Pairing of 8 active electrons in shells of a cubic grain: quasi-spin bounds

Above 13 frozen levels, the model keeps four levels at ε = 0, 2, 3, 6 (in model units), with room for Ω = 4, 6, 6, 6 time-reversed pairs. All 8 electrons are paired (seniority 0). With p_j pairs in level j, and S₊ = Σ S_j₊ creating a pair in any state,
H = 4 p₂ + 6 p₃ + 12 p₄ − G S₊S₋, G = 0.4.
Bound the lowest energy E in this sector.

Bounds are rounded outwards (lower ones down, upper ones up), and the terms that go into them to the safe side. Gaps come from the printed numbers, unless stated otherwise.

The levels are quasi-spins 2, 3, 3, 3, with S_j₊S_j₋ = p_j(Ω_j − p_j + 1). The Fermi sea p = (4, 0, 0, 0) gives E ≤ 0 − 0.4·(4·1) = −1.6. The total quasi-spin is ≤ 11, so its Casimir gives S₊S₋ ≤ 4·19 = 76 and E ≥ 0 − 0.4·76 = −30.4. The state φ that attains 76 fills each level to 2/11, and has energy (2/11)·132 − 30.4 ≤ −6.40.

Schur complement. The state φ draws 4 of 22 places without replacement, so its energy variance is (4·18/21)·[1176/22 − (132/22)²] ≤ 59.845. Orthogonal to φ the quasi-spin is ≤ 10, so S₊S₋ ≤ 3·18 and H ≥ 0 − 0.4·54 = −21.6. The lower root of (−6.4 − E)(−21.6 − E) = 59.845 gives E ≥ −24.85.

Cooper pairs as bosons. Since p_j ≥ S_j₊S_j₋/Ω_j, Cauchy–Schwarz shows that each pair has at least the energy z, for any z < 0 with G Σ Ω_j/(2ε_j − z) ≤ 1. At z = −4.585 that sum is 0.4·(4/4.585 + 6/8.585 + 6/10.585 + 6/16.585) < 1, so E ≥ 4·(−4.585) ≥ −18.34.

Two-level pieces. Write H as a sum of three pieces, each with one step of the spectrum and a share of G, so that E is at least the sum of their minima. With q pairs above level k, a piece is tridiagonal in q, for two quasi-spins that Perron–Frobenius makes maximal.
k | piece | quasi-spins | q | lowest ≥
1 | 4 q − 0.212 S₊S₋ | 2, 9 | 0 to 4 | −5.463
2 | 2 q − 0.088 S₊S₋ | 5, 6 | 0 to 4 | −3.975
3 | 6 q − 0.1 S₊S₋ | 8, 3 | 0 to 4 | −5.676
Piece 1 has diagonal (−0.848, −1.088, −0.48, 0.976, 3.28) and off-diagonal −0.212·(√72, √204, √288, √240). Shifted by 5.463, its pivots are 4.62, 3.67, 2.49, 1.24, 0.0097 > 0.
Piece 2 has diagonal (−2.464, −1.168, 0.48, 2.48, 4.832) and off-diagonal −0.088·(√336, √528, √540, √360). Shifted by 3.975, its pivots are 1.51, 1.08, 0.686, 0.363, 1.1 > 0.
Piece 3 has diagonal (−5.2, 1.2, 8, 15.2, 22.8) and off-diagonal −0.1·(√312, √420, √360, √192). Shifted by 5.676, its pivots are 0.476, 0.321, 0.607, 14.9, 28 > 0.
Summing all three, E ≥ −15.12.

Barta. No off-diagonal element of H is positive, so E is at least the least local energy Hψ/ψ of any ψ > 0. With the amplitude Π x_j^p_j on each placement of the 4 pairs, Hψ/ψ = Σ 2ε_j p_j − G[4 + (Σ p_j/x_j)(Σ (Ω_j − p_j) x_j)]. For x = 1, 0.5341, 0.4331, 0.2764, the five lowest of the 35 fillings p and the highest are
(0, 0, 0, 4): 48 − 0.4·(4 + 14.472·10.356) ≥ −13.55
(0, 0, 4, 0): 24 − 0.4·(4 + 9.236·9.7292) ≥ −13.55
(4, 0, 0, 0): 0 − 0.4·(4 + 4·7.4616) ≥ −13.54
(0, 4, 0, 0): 16 − 0.4·(4 + 7.49·9.3252) ≥ −13.54
(0, 1, 3, 0): 22 − 0.4·(4 + 8.7992·9.6282) ≥ −13.49
(2, 0, 0, 2): 24 − 0.4·(4 + 9.236·8.9088) ≥ −10.52
So E ≥ −13.55.

The projected BCS state (S₁₊ + 0.55 S₂₊ + 0.44 S₃₊ + 0.26 S₄₊)⁴|0⟩/4! has a squared norm of about 70.6, the t⁴ coefficient of (1 + t)⁴ (1 + 0.3025 t)⁶ (1 + 0.1936 t)⁶ (1 + 0.0676 t)⁶. It has ⟨p⟩ ≈ 1.83, 1.13, 0.760, 0.282 and, from unrounded values, Σ 2ε_j⟨p_j⟩ ≤ 12.46146 and ⟨S₊S₋⟩ ≥ 62.45535, so E ≤ 12.46146 − 0.4·62.45535 ≤ −12.5206. Barta's least and greatest local energies Hψ/ψ for a converged ψ > 0 (35 components, 9 ms) give −12.5288 ≤ E ≤ −12.5287, with ⟨p⟩ ≈ 1.84, 1.13, 0.746, 0.286. That upper bound is a gain of 10.9287 on the sea, of which this projected state misses 0.074%.

The column G = 0.4 gives the gap from each lower bound above to −12.5287, as a share of that gain. The other two use their own gains, and retuned, unrounded bounds.
method | G = 0.1 | G = 0.4 | G = 1.6 | time
Casimir | 3802% | 164% | 24% | <1 ms
Schur | 3946% | 113% | 2.5% | <1 ms
bosons | 12% | 53% | 14% | 50 ms
two-level pieces | 104% | 24% | 1.0% | 20 ms
Barta | 223% | 9.3% | 0.29% | 20 ms